A donor in a prolate valley and a magnetic field

The masses along x, y and z are 1, 1 and 10. In effective atomic units H = ½(p_x + A_x)² + ½(p_y + A_y)² + 0.05p_z² − 1/r, with A = ½(−y, x, 0) for a field B = 1. Enclose E, the second level with L_z = m = −2 and odd parity under z → −z, in the 3D continuum.

Bounds are rounded outwards (lower ones down, upper ones up). Gaps and percentages come from the printed numbers.

Without the attraction the spectrum starts at E₀ = 0.5, the lowest Landau level.

Lowering every inverse mass to 0.1 and dropping the harmonic term leaves a Coulomb level with n = 5, so E ≥ −1/(2·0.1·5²) − 1 ≥ −1.2000.

To prove E ≥ ε, show that H − ε has at most one negative eigenvalue. For a share t of the kinetic energy, write H − ε = [t(p² + λ²)/2 − 1/r] + W. The bracket is diagonal in the Sturmians, which are Coulomb functions with the common exponent λ and ⟨1/r⟩ = 1. Its entries are tλn − 1, with n = radial nodes + ℓ + 1, so only the first few are negative. W is a sum of squares ‖Xψ‖². Projecting each Xψ on a few Sturmians can only lower it, and leaves a finite matrix (Bazley–Fox).

Take t = 0.1, λ = 1.65 and ε = 0.2138, so that W = 0.45|p_x − ip_y − ½i(x − iy)|² + 0.0125(x² + y²) + 0.000075 in this sector, where |X|² means X†X. Drop the last term, which is positive. Let c₁ to c₈ be ψ's coefficients on (nℓ) = 4f, 5f, 6f, 6h, 7f, 7h, 8f, 8h. The bracket is nonnegative on all others, and on these it gives
  −0.34c₁² − 0.175c₂² − 0.01c₃² − 0.01c₄² + 0.155c₅² + 0.155c₆² + 0.32c₇² + 0.32c₈².
Projected on n ≤ 6, the term in |p_x − ip_y − ½i(x − iy)|² adds
  0.173902(c₁ + 0.782399c₂ + 4.02549c₃ + 0.238074c₄ − 3.35713c₅ + 2.75988c₆ + 0.517985c₇ − 0.563109c₈)²
  + 1.58421(c₂ − 1.04918c₃ + 0.839404c₄ + 0.393604c₅ − 0.378122c₆ − 0.0465181c₇ + 0.0505705c₈)².
The term in x² + y² adds
  0.166959(c₁ − (3√2/4)c₂ + (1/2)c₃ − (√5/5)c₄ − (√30/60)c₅ + (√15/30)c₆)²
  + 0.229568(c₂ − √2 c₃ + (4√10/55)c₄ + (√15/5)c₅ − (√30/11)c₆ − 0.155700c₇ + 0.169264c₈)²
  + 0.119256(c₃ − 1.35105c₅ + (2√330/75)c₇)²
  + 0.136603(c₄ − (41√3/90)c₆ + (√78/45)c₈)²
  + 0.0367309(c₅ − (2√11/11)c₇)²
  + 0.0940535(c₆ − (√26/13)c₈)².
The sum has the diagonal 8.61e-4, 1.93, 5.17, 1.30, 2.75, 1.94, 0.417, 0.406. Eliminating c₈ down to c₁ gives the pivots 0.406, 0.408, 1.45, 0.749, 1.14, 0.333, 0.048, −0.177. With only one negative pivot, E ≥ 0.2138.

Now every square is projected on n ≤ N + 1. The upper bound is Rayleigh–Ritz's on n ≤ N, with its own λ, and both are checked in interval arithmetic.
N | functions | λ | t | lower | upper | gap/binding | seconds, given λ
5 | 2 | 2.2 | 0.069 | 0.224 | 1.12 | 4.0 | 0.09
6 | 4 | 2.3 | 0.056 | 0.2676 | 0.331 | 0.28 | 0.09
8 | 9 | 2.3 | 0.054 | 0.2724 | 0.2817 | 0.041 | 0.09
10 | 16 | 2.3 | 0.054 | 0.27340 | 0.27442 | 0.0045 | 0.09
13 | 30 | 3 | 0.037 | 0.2734643 | 0.273497 | 1.4e-4 | 0.1
17 | 56 | 3 | 0.037 | 0.27346600 | 0.27346622 | 9.7e-7 | 0.1
The binding energy obeys 0.22653378 ≤ E₀ − E ≤ 0.22653400, and relative gaps use its lower end. The earlier lower bounds fall short of the best upper one by 650% (heaviest mass) and 26% (the worked projection).

At N = 13 and ε = 0.2734643, W = 0.4815|p_x − ip_y − ½i(x − iy)|² + 0.004625(x² + y²) + 0.0315p_z² + 0.0045357. Without the term in |p_x − ip_y − ½i(x − iy)|², the bound is 0.07; without x² + y², the bound is 0.246; without p_z², the bound is 0.202.

Keeping only the lowest angular momenta (up to max ℓ + 1 in the projections), at N = 13 and the same λ, with t searched afresh:
max ℓ | its weight in ψ at N = 17 (uncertified) | lower | upper
3 | 0.3717 | 0.216 | 0.88
5 | 0.6191 | 0.2718 | 0.2757
7 | 0.0073 | 0.27327 | 0.2746
9 | 0.0018 | 0.2734564 | 0.273528

The best Ritz function's moments (uncertified) are ⟨1/r⟩ ≈ 0.304, ⟨x² + y²⟩ ≈ 5.70, ⟨z²⟩ ≈ 8.00, ⟨p_x² + p_y²⟩ ≈ 1.58 and ⟨p_z²⟩ ≈ 1.49.

Other levels, bounded the same way:
sector | level | lower | upper | level − E ≥ | ≤
m = 0, even in z | 1 | −0.82342 | −0.82340 | −1.09689 | −1.09686
m = 0, odd in z | 1 | −0.19444 | −0.19443 | −0.46791 | −0.46789
m = −1, even in z | 1 | −0.09014 | −0.09010 | −0.36361 | −0.36356
m = −2, odd in z | 1 | 0.15948 | 0.15949 | −0.11399 | −0.11397

Varying B:
B | E₀ | binding at least | at most
0.3 | 0.15 | 0.15045 | 0.15046
0.7 | 0.35 | 0.20121 | 0.20124
1 | 0.5 | 0.22653 | 0.22654
1.4 | 0.7 | 0.25261 | 0.25262